An electron outside a charged metal sphere

The sphere has radius a = 30 and charge 2, and the electron has ℓ = 1. At height z, with the centrifugal term included, v = 0.25/z − 0.25/(z + 60) − 16/(z + 30)² + 2/(z + 30). In atomic units H = −½ d²/dz² + V on the continuum z > 0, with a hard wall at 0 and V = −v. Enclose E, the lowest level.

Bounds are rounded outwards (lower ones down, upper ones up). Gaps and percentages come from the printed numbers.

Near 0, v ≈ 0.25/z + 0.04472, and far out v ≈ 2/(z + 30) − 1/(z + 30)² + 13500/(z + 30)⁴.

The positive function ψ = z (z + 35)^(4.2) exp(−0.37z) has
  Hψ/ψ = V − 0.06845 + 0.25/z + 1.674/(z + 35) − 6.72/(z + 35)².
Interval arithmetic shows that this exceeds −0.0713 everywhere, so by Barta's theorem E does too.
Some values, each from the unrounded v:
z | z·v | V | Hψ/ψ
0.2 | 0.259 | −1.29 | −0.0708
0.6 | 0.276 | −0.461 | −0.0709
1 | 0.294 | −0.294 | −0.0709
3 | 0.376 | −0.125 | −0.0710
4 | 0.414 | −0.104 | −0.0710
6 | 0.487 | −0.0811 | −0.0710
8 | 0.553 | −0.0691 | −0.0710
10 | 0.614 | −0.0614 | −0.0710
30 | 1.03 | −0.0344 | −0.0704

Temple's E ≥ ⟨H⟩ − variance/(ρ − ⟨H⟩) needs a floor ρ under all but one level. Counting nodes in a staircase below V gives ρ = −0.0393. The trial φ = z (1 + 0.06z)exp(−0.31z) has Hφ = z (−0.02585 − 0.002883z)exp(−0.31z) + (V + 0.25/z)φ, so ⟨H⟩ ≈ 0.03494 − 0.10594 = −0.07100, the first term being kinetic, with variance 1.25e-7. Subtracting 1.25e-7/0.0317 gives E ≥ −0.07101.

Lehmann's and Ritz's bounds from z (1 + (α − 0.25)z)exp(−αz), with a geometric sequence of α chosen afresh in each row. The moments (uncertified) are Ritz's, and the variance is that of the mixture with the highest Temple bound. Gaps are relative to the binding at the best upper bound.
functions | first α | ratio | ⟨z⟩ | ⟨v⟩ | variance | lower | upper | gap/binding | seconds, given the α
1 | 0.31 | – | 5.61 | 0.106 | 1.2e-7 | −0.0710047 | −0.0710007 | 5.6e-5 | 0.007
2 | 0.33 | 1.2 | 5.55 | 0.106 | 9.6e-9 | −0.07100429 | −0.07100410 | 2.7e-6 | 0.009
3 | 0.24 | 1.3 | 5.55 | 0.106 | 2.7e-10 | −0.0710041587 | −0.0710041532 | 7.7e-8 | 0.01

So −0.0710041587 ≤ E ≤ −0.0710041532. Half of the variance comes from z < 13 with one function, and from z < 14 with 3. Relative to the binding energy, the earlier lower bound falls short of the best upper one by 0.42% (Barta). The state is bound by about 1930 meV, 0.29 nm above the wall on average.

Varying a:
a | lower | upper
10.5 | −0.125402 | −0.125401
21 | −0.085254 | −0.085253
30 | −0.071005 | −0.071004
42 | −0.060712 | −0.060711
84 | −0.046741 | −0.046740